Two strictly correlated electrons in a power-law cloud with a super-Gaussian core

In continuous three-dimensional space, two electrons have a density ρ that is the sum of a part ∝ exp(−r³), holding 1, and a part ∝ (1 + r²/36)⁻⁵, holding 1. Pairs at distance d repel with w = 1/d. V is the least mean repulsion of any plan, a joint distribution of the two positions with density ρ.

Bounds on the repulsion are rounded outwards (lower ones down, upper ones up). Gaps come from the printed numbers.

The distance is at most r₁ + r₂, with equality on opposite sides of the centre. Its mean is therefore at most ∫rρ ≈ 1·0.8930 + 1·4.074 = 4.967, and as w is falling and convex, V ≥ w(∫rρ) ≥ 0.201. Placing the second electron at −r₁ gives V ≤ ∫ρ/(4r) ≤ 0.424. Convexity also makes it best to match small radii with large ones, since swapping partners brings two distances closer together whenever one pair has both larger radii. With N(r) the mean number within r, the optimal plan has N(r₁) = t and N(r₂) = 2 − t, for t uniform in (0, 1). The two radii meet at r = 1.41.

To bound its energy, cut t into K equal slices. Since w is convex, a pair's mean repulsion in a slice is at least w at its mean distance (Jensen), and at most the chord of w there, drawn across all distances that the positions' ranges allow (w at the least, if they are unbounded). For K = 5, with the chords from unrounded radii:
t | inner radius | outer radius | mean distance | repulsion ≥ | ≤
0 to 0.2 | 0 to 0.601 | 5.58 to ∞ | 0.444 + 7.51 | 0.1257 | 0.1792
0.2 to 0.4 | 0.601 to 0.789 | 4.18 to 5.58 | 0.6992 + 4.813 | 0.1814 | 0.1852
0.4 to 0.6 | 0.789 to 0.954 | 3.20 to 4.18 | 0.8716 + 3.673 | 0.2200 | 0.2236
0.6 to 0.8 | 0.954 to 1.13 | 2.28 to 3.20 | 1.040 + 2.747 | 0.2640 | 0.2698
0.8 to 1 | 1.13 to 1.41 | 1.41 to 2.28 | 1.256 + 1.783 | 0.3290 | 0.3404

Averaging over the slices, with the last upper bound standing for V in gap/V:
K | V ≥ | V ≤ | gap/V | time
1 | 0.201 | 0.709 | 225% | <0.01 s
2 | 0.217 | 0.299 | 36% | <0.01 s
5 | 0.22402 | 0.23964 | 6.9% | 0.01 s
20 | 0.22557 | 0.22734 | 0.78% | 0.04 s
100 | 0.225772 | 0.225958 | 0.082% | 0.3 s
500 | 0.2257933 | 0.2258171 | 0.011% | 1 s

The dual certificate is the Kantorovich potential u, with u′(r) = w′(r + f), where f is the partner's radius, and u(∞) = 0. Then u(r₁) + u(r₂) − w(d) is greatest on the plan, where it equals 0.484, so V = ∫ρu − 0.484. Uncertified values:
r | N(r) | f | w(r + f) | u(r) | u(f)
0.21 | 0.009 | 11.5 | 0.085 | 0.484 | 0.086
0.37 | 0.051 | 8.16 | 0.117 | 0.482 | 0.120
0.54 | 0.150 | 6.13 | 0.150 | 0.479 | 0.155
0.7 | 0.299 | 4.79 | 0.182 | 0.475 | 0.192
0.83 | 0.449 | 3.92 | 0.211 | 0.469 | 0.226
0.95 | 0.596 | 3.22 | 0.240 | 0.463 | 0.261
1.1 | 0.766 | 2.44 | 0.282 | 0.453 | 0.313
1.2 | 0.861 | 1.956 | 0.317 | 0.444 | 0.357
1.5 | 1.037 | 1.34 | 0.352 | 0.408 | 0.428
2.8 | 1.311 | 1.03 | 0.261 | 0.287 | 0.458
4.2 | 1.604 | 0.786 | 0.201 | 0.214 | 0.471
6.1 | 1.848 | 0.543 | 0.151 | 0.156 | 0.479